Is ClSrBr linear or bent?

Let ρ be the departure of the Cl–Sr–Br angle of ClSrBr from 180°, in radians, and model the bend as motion in a whole plane with radius ρ. In cm⁻¹,

H = −0.2∇² + V, V = −106.4ρ² + 873.4ρ⁴.

V was fitted to MP2/def2-TZVPP energies along a relaxed scan, cut at ρ = 0.8 to suit the fit (rms error 2 cm⁻¹), and K = 0.2 comes from the mass-weighted length of that path's inner part; the rounded numbers define H. Its levels E(n, ℓ) have n radial nodes and angular momentum ℓ. Bound γ = 1 − 4[E(0,1) − E(0,0)]/[E(1,0) − E(0,0)], which is −1 for a harmonic linear molecule and +1 for a rigidly bent one. All claims are about this model, not about experiment.

Bounds, including derived ones, are rounded outwards (lower ones down, upper ones up). Slacks come from the printed numbers.

V is lowest, −3.240, at an angle of 165.9°. Put t = ρ². The uncertainty relation in sector ℓ is ⟨−∇²⟩⟨t⟩ ≥ (ℓ + 1)², so a line under V(t) gives a bound. V exceeds its tangent at t = b by 873.4(t − b)². For ℓ = 0, b = 0.08 gives −5.59 + 2√(0.2·33.344), so E(0,0) ≥ −0.5. For ℓ = 1, b = 0.104 gives −9.45 + 4√(0.2·75.2672), so E(0,1) ≥ 6.0. For ℓ = 2, b = 0.13 gives −14.76 + 6√(0.2·120.684), so E(0,2) ≥ 14.7.

From above, the radial function ρ^p exp(−kt) has ⟨tʲ⟩ = (p + 1)…(p + j)/(2k)ʲ and kinetic energy 2Kk(1 + ℓ²/p), or 2Kk at ℓ = 0. For ℓ = 0, p = 0 and k = 9.65 give kinetic energy 3.860 and ⟨V⟩ = −5.513 + 4.690, so E(0,0) ≤ 3.04. For ℓ = 1, p = 1 and k = 11.9 give kinetic energy 9.520 and ⟨V⟩ = −8.941 + 9.251, so E(0,1) ≤ 9.84. For ℓ = 2, p = 3 and k = 17.5 give kinetic energy 16.333 and ⟨V⟩ = −12.160 + 14.260, so E(0,2) ≤ 18.44.

Barta's bound, the least local energy Hψ/ψ of a nodeless radial function, can follow the shape of V. The function exp(−36.49t)(1 + 2.08t)^16 has local energy

(2.568 + 6.79544t + 167.254t² − 1435.54t³ + 3778.68t⁴)/(1 + 2.08t)²,

which dips to 2.5418 at t = 0.015 and 2.5422 at t = 0.17. The table gives its minimum, checked by Sturm's theorem, and each bound's slack, which is its distance to the opposite bound in the last row of the final table, relative to the zero-point energy 5.834.

ℓ | Barta's function | bound | slack | slack of the tangent | slack from above
0 | exp(−36.49t)(1 + 2.08t)^16 | 2.541 | 0.90% | 53% | 7.7%
1 | ρ exp(−43.5t)(1 + 1.39t)^27 | 9.286 | 0.85% | 57% | 8.6%
2 | ρ² exp(−49.48t)(1 + 1.07t)^39 | 18.175 | 0.98% | 61% | 3.6%

E(1,0) has a node, so Barta's bound does not reach it. Write V = −68.47456 + 382.704ρ² + 873.4(ρ² − 0.28)², and replace the square of R = ρ² − 0.28 by RPR ≤ R², where P projects on N states of the oscillator in front, as Bazley and Fox do. That lowers every level and leaves a finite matrix. With Ritz values from above, in N + 1 states:

N | E(0,0) | E(0,1) | E(0,2) | E(1,0) | γ | time
1 | [−17, 4] | [−1, 10] | [14.2, 18.7] | [7, 30] | [−35, 1] | 10 ms
2 | [2.517, 2.610] | [9.17, 9.35] | [17.85, 18.25] | [15.9, 22.2] | [−1.06, −0.33] | 10 ms
3 | [2.533, 2.597] | [9.256, 9.342] | [18.165, 18.238] | [20.98, 21.49] | [−0.482, −0.405] | 10 ms
4 | [2.5908, 2.5938] | [9.33501, 9.33587] | [18.2305, 18.2323] | [21.35, 21.48] | [−0.439, −0.427] | 10 ms
5 | [2.59323, 2.59353] | [9.33517, 9.33586] | [18.23148, 18.23220] | [21.4672, 21.4698] | [−0.42901, −0.42857] | 10 ms
6 | [2.593481, 2.593507] | [9.3357861, 9.3357944] | [18.232110, 18.232141] | [21.4682, 21.4697] | [−0.42886, −0.42873] | 10 ms
7 | [2.5935015, 2.5935053] | [9.3357865, 9.3357943] | [18.232130, 18.232137] | [21.469506, 21.469555] | [−0.428755, −0.428748] | 20 ms

So in this model ClSrBr is quasi-linear, on the linear side. Its ground level lies above the barrier to linearity, by about 2.59 cm⁻¹. E(1,0) − E(0,2), which is zero for an oscillator, lies in [3.2373, 3.2375].

Gaps and ratios use the printed bounds unless stated. Intermediate decimals and uncertified values are each rounded from full precision. The verdict uses the row N = 7.